Ground-state conditions on ⟨ZZ⟩ for the transverse-field Ising ferromagnet on the kagome lattice with bonds across the hexagons, J = (−1, −1), h = 5

Spins 1/2 with Pauli matrices X, Y, Z sit on the infinite kagome lattice with bonds across the hexagons. Its 2D cell has three sites (A1 to A3), and A2(0,1) is A2 shifted by (0,1) cells. Each cell's nine bonds form two symmetry classes:
class 1, J₁ = −1: A1–A2, A1–A2(0,1), A1–A3, A1–A3(−1,1), A2–A3, A2–A3(−1,0) (making a connected net)
class 2, J₂ = −1: A1–A1(1,0), A2–A2(1,−1), A3–A3(0,1) (diameters of the hexagons, making chains)
H = Σ J ZᵢZⱼ − h Σ Xᵢ counts each bond once, with h = 5. Bound z₂, the mean of ⟨ZZ⟩ over the class-2 bonds, from both sides, for every periodic state that has the least energy per site, e.

Bounds and ranges are rounded outwards (lower ends down, upper ends up). Widths and percentages come from the printed numbers.

Let z₁, z₂ be the means of ⟨ZZ⟩ over each class and x that of ⟨X⟩ over the sites. Then e = −2z₁ − z₂ − 5x. A ground state is stationary, ⟨[H, O]⟩ = 0 for any local O. It is also stable, ⟨P†[H, P]⟩ ≥ 0, as no local operator P can lower its energy (Bratteli–Kishimoto–Robinson). Both conditions are linear in the state, so they survive averaging over symmetries.

Call A1 site 0 and its neighbours A2, A3, A2(0,1), A3(−1,1), A1(1,0), A1(−1,0) sites 1 to 6. Then
  [H, Z₀]/2i = 5Y₀
  [H, Y₀]/2i = −5Z₀ + X₀Z₁ + X₀Z₂ + X₀Z₃ + X₀Z₄ + X₀Z₅ + X₀Z₆
For P = aZ₀ + ibY₀, stability reads a²(5x) + 2ab(5) + b²(5x + 4z₁ + 2z₂) ≥ 0 for all real a and b. So x > 0 and, since |⟨ZZ⟩| ≤ 1, the determinant gives 5x² + 6x ≥ 5. That alone proves x ≥ 0.566.
Stationarity of Y₀Z₁, with equivalent strings merged, is
  x + 5⟨Y₀Y₁⟩ − 5z₁ + ⟨X₀Z₁Z₂⟩ + ⟨X₀Z₁Z₃⟩ + ⟨X₀Z₁Z₄⟩ + ⟨X₀Z₁Z₅⟩ + ⟨X₀Z₁Z₆⟩ = 0.

Any state bounds e from above. These repeat a unit along the given cell vectors, perhaps with commuting or disjoint gates on top, so that interval arithmetic can evaluate them on the infinite lattice.
optimized unit | repeated by | e ≤
three unentangled spins | (1,0) (0,1) | −5.0833
three spins with 9 commuting gates exp(−iθSᶻSᶻ), one a bond, in local axes | (1,0) (0,1) | −5.1638
one 15-site cluster | (2,−3) (1,1) | −5.1348
one 15-site cluster joined by three 4-site and one 3-site gate | (2,−3) (1,1) | −5.1615

The matrix ⟨P†Q⟩ over any list of operators is positive semidefinite in every state. A ground state averaged over symmetries keeps its energy, so entries can be equated under translations and 12 point operations, and many vanish or coincide by spin symmetries and time reversal. Optimizing over the remaining entries, or moments, is a semidefinite program, whose dual certificate is verified in interval arithmetic. The list is centred on A1, with 1 included, and reach is the sum of an operator's sites' distances from the centre, in bonds. This positivity uses X, Y, Z to reach 2 (75); H's own bond strings to reach 4 (50); other Pauli strings on bonds to reach 2 (64). Stability uses X, Y, Z to reach 2 (75); bond strings to reach 1 (54). The equations come from those short products O of two listed operators whose commutator needs no new moment. Each row minimizes and maximizes z₂, and also e where no trial energy is assumed.
row | constraints | moments | equations | z₂ | width, of the possible 2 | e | seconds for z₂
1 | positivity, and e at most the unentangled state's | 481 | 0 | −0.025 to 0.558 | 29% | ≥ −5.2126 | 0.5
2 | positivity, and e at most the best trial state's | 481 | 0 | 0.060 to 0.444 | 19% | ≥ −5.2126 | 0.5
3 | positivity and stationarity, with no trial state | 481 | 8 | −0.752 to 0.758 | 76% | −5.2126 to 5.1509 | 0.5
4 | row 3, and stability for P on one site | 481 | 8 | 0.057 to 0.381 | 16% | −5.2125 to −5.0069 | 0.5
5 | row 3, and stability for sums of one-site operators | 577 | 28 | 0.110 to 0.332 | 11% | −5.2066 to −5.1325 | 0.8
6 | row 5, with bond strings in those sums | 1402 | 151 | 0.116 to 0.275 | 8.0% | −5.2045 to −5.1673 | 5
7 | row 6 without stationarity | 1402 | 0 | 0.106 to 0.299 | 9.7% | −5.2116 to −5.1639 | 4
8 | row 6, and e at most the best trial state's | 1402 | 151 | 0.116 to 0.275 | 8.0% | ≥ −5.2045 | 5
9 | row 8 with longer lists | 3290 | 208 | 0.119 to 0.252 | 6.7% | ≥ −5.2015 | 51

Row 9 takes products of spins two steps apart to reach 2 (279) for positivity and bond strings to reach 2 (72) for stability. The trial energy alone (row 2) leaves a window of 0.384, stability and stationarity alone (row 6) leave 0.159, and together (row 8) they leave 0.159. With no wavefunction at all, the conditions prove e ≤ −5.1673, which beats every trial state here.

The rows' certificates aren't printed. Row 9 gives the best lower bound on e, and row 6 the best upper one. So −5.2015 ≤ e ≤ −5.1673, which is 0.0840 to 0.1182 below the unentangled state's −5.0833. Quantum Monte Carlo on 972 sites at temperature 1/10 gives an uncertified −5.1855 ± 0.0015.
The result is 0.119 ≤ z₂ ≤ 0.252, from row 9. The unentangled state has 0.306, which is ruled out, and the best trial state has 0.208. Row 8 also bounds other symmetry-averaged means:
mean | proved range
z₁ | 0.137 to 0.281
x | 0.870 to 0.957
ZZ on A1–A2(1,0) (2 steps apart) | 0.061 to 0.236
ZZ on A1–A1(0,1) (2 steps apart) | 0.033 to 0.226
ZZ on A1–A2(0,−1) (3 steps apart) | −0.005 to 0.226
ZZ on A1–A1(1,1) (3 steps apart) | −0.008 to 0.227

At other fields, row 6 needs no trial state to give:
h | z₂ | e | width of e's range, relative to its lower end
2 | 0.092 to 0.888 | −3.3371 to −2.3075 | 31%
3 | 0.161 to 0.742 | −3.7688 to −3.2571 | 14%
4 | 0.147 to 0.532 | −4.3904 to −4.2072 | 4.2%
6 | 0.093 to 0.119 | −6.1461 to −6.1383 | 0.13%
7 | 0.077 to 0.085 | −7.1193 to −7.1168 | 0.035%
9 | 0.058 to 0.060 | −9.0892 to −9.0886 | 0.0066%